A particle in an undecomino with one partition

· · A B ·
C D E F G
H I J · ·
· K · · ·

A to K are unit squares. A wall of zero thickness stands between D and E. Bound the lowest eigenvalue λ of the continuum −∇² in the lettered region, with ψ = 0 on its walls. Which shared edges matter most to the lower bound?

Bounds are rounded outwards (lower ones down, upper ones up). Gaps, losses and percentages come from the printed bounds.

Enlarging the region lowers λ, so the enclosing 5×4 box gives λ ≥ π²(1/25 + 1/16) ≥ 1.011. Rounding it into a disc of the same area 11 also lowers it (Faber–Krahn), so λ ≥ 2.4048²π/11 ≥ 1.651. Along a wall-to-wall chord of length ℓ, the kinetic energy is at least π²/ℓ² per unit probability. Summed over the axis-parallel chords through a point, 1/ℓ² is 1/9 + 1/9 = 2/9 in E, I and J; 1/9 + 1/4 = 13/36 in A, D, F and H; 1/4 + 1/4 = 1/2 in B and C; 1/9 + 1 = 10/9 in G and K. So λ ≥ 2π²/9 ≥ 2.193.

The inscribed 2×2 rectangle ABEF gives λ ≤ π²/2 ≤ 4.935. A better trial state mixes the normalized ground states of three rectangles, each extended by zero: u₁ on CDHI (2×2, level 4.935), u₂ on DIK (1×3, level 10.97) and u₃ on HIJ (3×1, level 10.97). Where they overlap, (∫uᵢuⱼ, ∫∇uᵢ·∇uⱼ) is (0.486, 1.74) for u₁u₂ and u₁u₃; (0.512, 1.13) for u₂u₃. These are rounded to the safe side, and ψ = 10u₁ + u₂ + u₃ has ∫ψ² ≥ 122.464 and ∫|∇ψ|² ≤ 587.3, so λ ≤ 4.796.

Hersch's method gives each shared edge its own number p, and adds p∫ψ² over that edge to the energy on one side and −p∫ψ² on the other, which changes nothing in total. Each square then separates into intervals with these Robin coefficients at their ends (∞ at walls), and λ is at least the lowest square's level. The table gives each interval's two coefficients and its ground state, with rounded constants and coordinates measured within the square, and adds up the exact levels, each rounded down.

square | x ends: ground state | y ends: ground state | level ≥
A | (∞, −0.2): sin(1.43x) | (−0.4, ∞): sin(1.26(1−y)) | 2.05 + 1.59 = 3.64
B | (0.2, ∞): sin(1.69(1−x)) | (−0.7, ∞): sin(0.921(1−y)) | 2.85 + 0.84 = 3.69
C | (∞, −0.3): sin(1.35x) | (−0.3, ∞): sin(1.35(1−y)) | 1.82 + 1.82 = 3.64
D | (0.3, ∞): sin(1.74(1−x)) | (−0.8, ∞): sin(0.759(1−y)) | 3.03 + 0.57 = 3.60
E | (∞, 0.7): sin(1.92x) | (−0.3, 0.4): sinh(0.139(1−y) + 0.36) | 3.68 − 0.02 = 3.66
F | (−0.7, 2.5): sin(0.177(1−x) + 0.071) | (∞, 0.7): sin(1.92y) | 0.03 + 3.68 = 3.71
G | (−2.5, ∞): sinh(2.46(1−x)) | (∞, ∞): sin(πy) | −6.08 + 9.86 = 3.78
H | (∞, −0.8): sin(0.759x) | (∞, 0.3): sin(1.74y) | 0.57 + 3.03 = 3.60
I | (0.8, 0.7): cos(1.15x − 0.61) | (2.5, 0.8): sin(1.51y + 0.54) | 1.32 + 2.28 = 3.60
J | (−0.7, ∞): sin(0.921(1−x)) | (∞, 0.3): sin(1.74y) | 0.84 + 3.03 = 3.87
K | (∞, ∞): sin(πx) | (∞, −2.5): sinh(2.46y) | 9.86 − 6.08 = 3.78

Hence λ ≥ 3.60, set by D, H and I. Subdividing tightens this. Each row below uses the optimal p on its grid for the lower bound, and Rayleigh–Ritz with piecewise biquadratic functions for the upper one. Graded parts grow as 1:3:5:… from both ends.

parts per side | numbers p | functions | lower | upper | gap/upper | time
1 | 12 | 25 | 3.66 | 4.36 | 16% | 8 ms
2 equal | 68 | 137 | 3.91 | 4.30 | 9.1% | 20 ms
4 equal | 312 | 625 | 4.07 | 4.27 | 4.7% | 40 ms
8 equal | 1328 | 2657 | 4.157 | 4.247 | 2.1% | 0.1 s
8 graded | 1328 | 2657 | 4.195 | 4.236 | 0.97% | 0.1 s
16 graded | 5472 | 10945 | 4.220 | 4.234 | 0.33% | 0.6 s

The certificate's 3.60 closes 69% of the gap between the chords' 2.193 and the upper bound 4.234.

The undivided squares give 3.669 with optimal p. Here one edge at a time is held at p = 0, a plain Neumann cut, and the others are re-optimized.

edge | size of its best p | λ ≥ | loss
I–K | 2.52 | 2.905 | 0.764
I–J | 0.80 | 3.247 | 0.422
D–I | 0.83 | 3.339 | 0.330
H–I | 0.71 | 3.461 | 0.208
E–F | 0.75 | 3.511 | 0.158
F–G | 2.52 | 3.539 | 0.130
B–F | 0.74 | 3.563 | 0.106
E–J | 0.33 | 3.585 | 0.084
C–D | 0.39 | 3.630 | 0.039
A–E | 0.35 | 3.655 | 0.014
C–H | 0.20 | 3.658 | 0.011
A–B | 0.24 | 3.663 | 0.006